Spin-polarized electrons in the n = 1 Landau level at ν = 3/5 with Coulomb repulsion: bounds in the thermodynamic limit

Spin-polarized electrons are restricted to the n = 1 Landau level of the infinite plane, at filling ν = 3/5. In units of the magnetic length ℓ and e²/ℓ, the potential's Fourier transform is 2πf(q)/q with f = 1, the level's form factor is F(q) exp(−q²/4) with F = 1 − (1/2) q², and a uniform background cancels the q = 0 term. Bound e, the least energy per particle of a translation-invariant state.

Bounds are rounded outwards (lower ones down, upper ones up). Gaps come from the printed numbers.

A full level has the exchange energy −X, with X = ½∫ f F² exp(−q²/2) dq ≈ 0.47000 (rounded up), and uniform Hartree–Fock has e₀ = −νX ≈ −0.2820. Fourier components b_G of the local filling add Σ b_G² U(G)/(2ν), where U is the direct minus the exchange potential. These periodic states (the crystals are triangular), averaged over translations, bound e from above. Each shows its first shells with |b_G| > 0.002, with U at the unrounded G, and r collects the other shells and the rounding.
Stripes of wave number 1.25, G ≈ 1.25, 2.50, 3.75: e₀ + (5/6)·[2·0.303²·(−0.516) + 2·0.094²·(−0.408) + 2·0.062²·(−0.310) + r] ≤ −0.371, with r ≈ −0.003.
Hole crystal, G ≈ 1.70, 2.95, 3.41: e₀ + (5/6)·[6·0.193²·(−0.467) + 6·0.048²·(−0.385) + 6·0.018²·(−0.344) + r] ≤ −0.374, with r ≈ −0.0003.
Two-hole bubbles, G ≈ 1.20, 2.09, 2.41: e₀ + (5/6)·[6·0.177²·(−0.513) + 6·0.012²·(−0.426) + 6·0.042²·(−0.412) + r] ≤ −0.3781, with r ≈ −0.01426.
Three-hole bubbles, G ≈ 0.98, 1.70, 1.97: e₀ + (5/6)·[6·0.174²·(−0.443) + 6·0.019²·(−0.467) + 6·0.047²·(−0.436) + r] ≤ −0.366, with r ≈ −0.014.

The pair projector on relative angular momentum m has the Fourier transform 4π L_m(q²) exp(−q²/2), with Laguerre's L_m. A positive-definite interaction costs at least its Hartree energy less its self-energy, which for that projector is ν − (−1)^m per particle. Pairs with even m don't occur, so their energies can be changed freely, and the others can be lowered. So add any pair energies w_m with w_m ≤ 0 for odd m and P(q) = f F² + 2q Σ w_m L_m(q²) ≥ 0 for q ≥ 0. As hole pairs can't be negative, the number of pairs per particle at each odd m is also at least 2(2ν − 1)/ν = 2/3. Then e ≥ −X − (2/5) Σ_even w_m + (14/15) Σ_odd w_m.
With w₀, …, w₄ = −0.0988, 0, −0.096, −0.0121, 0, Σ w_m L_m(x) = −0.2069 + 0.2283 x − 0.1323 x²/2! + 0.0121 x³/3!, at x = q². An exact root count shows P ≥ 0, with local minima of 0.00011 at q ≈ 1.49 and 0.0076 at q ≈ 3.03. So e ≥ −0.47 + (−2/5)·(−0.1948) + (14/15)·(−0.0121) ≥ −0.4034.

The table gives the best such bound, with w_m to six places, as more m are used. It also describes the dual optimum (uncertified): the rings where P = 0, which carry all its structure factor, and its pairs per particle in each channel, which would be 6/5 without correlations.
m ≤ | e ≥ | gap | first rings, q | pairs, m = 1, 3, … | time
0 | −0.4700 | 96% | – | – | 40 ms
2 | −0.4700 | 96% | – | – | 0.1 s
4 | −0.4034 | 26% | 1.49, 3.03 | 0.90, 0.67 | 0.3 s
6 | −0.4030 | 26% | 1.55, 3.10, 4.33 | 0.85, 0.67, 2.75 | 0.3 s
8 | −0.4030 | 26% | 1.55, 3.10, 4.30 | 0.85, 0.67, 2.75, 1.09 | 0.1 s
12 | −0.4028 | 26% | 1.51, 2.86, 3.36 | 0.88, 0.67, 2.45, 1.15 | 0.3 s
20 | −0.4028 | 26% | 1.50, 2.84, 3.37 | 0.88, 0.67, 2.39, 1.20 | 0.5 s
32 | −0.4027 | 26% | 1.50, 2.79, 3.17 | 0.88, 0.67, 2.37, 1.23 | 1 s
So −0.4027 ≤ e ≤ −0.3781, with the lower bound from the row m ≤ 32, whose own certificate isn't printed. Gaps are shares of e₀ − (−0.3781) = 0.0961, and include the trial state's error.

Other fillings, with m ≤ 20:
ν | e ≥ | e ≤ | best state tried
1/6 | −0.2883 | −0.2745 | electron crystal
1/4 | −0.3307 | −0.3025 | electron crystal
1/3 | −0.3545 | −0.3164 | electron crystal
2/5 | −0.3691 | −0.3322 | two-electron bubbles
1/2 | −0.3896 | −0.3533 | two-electron bubbles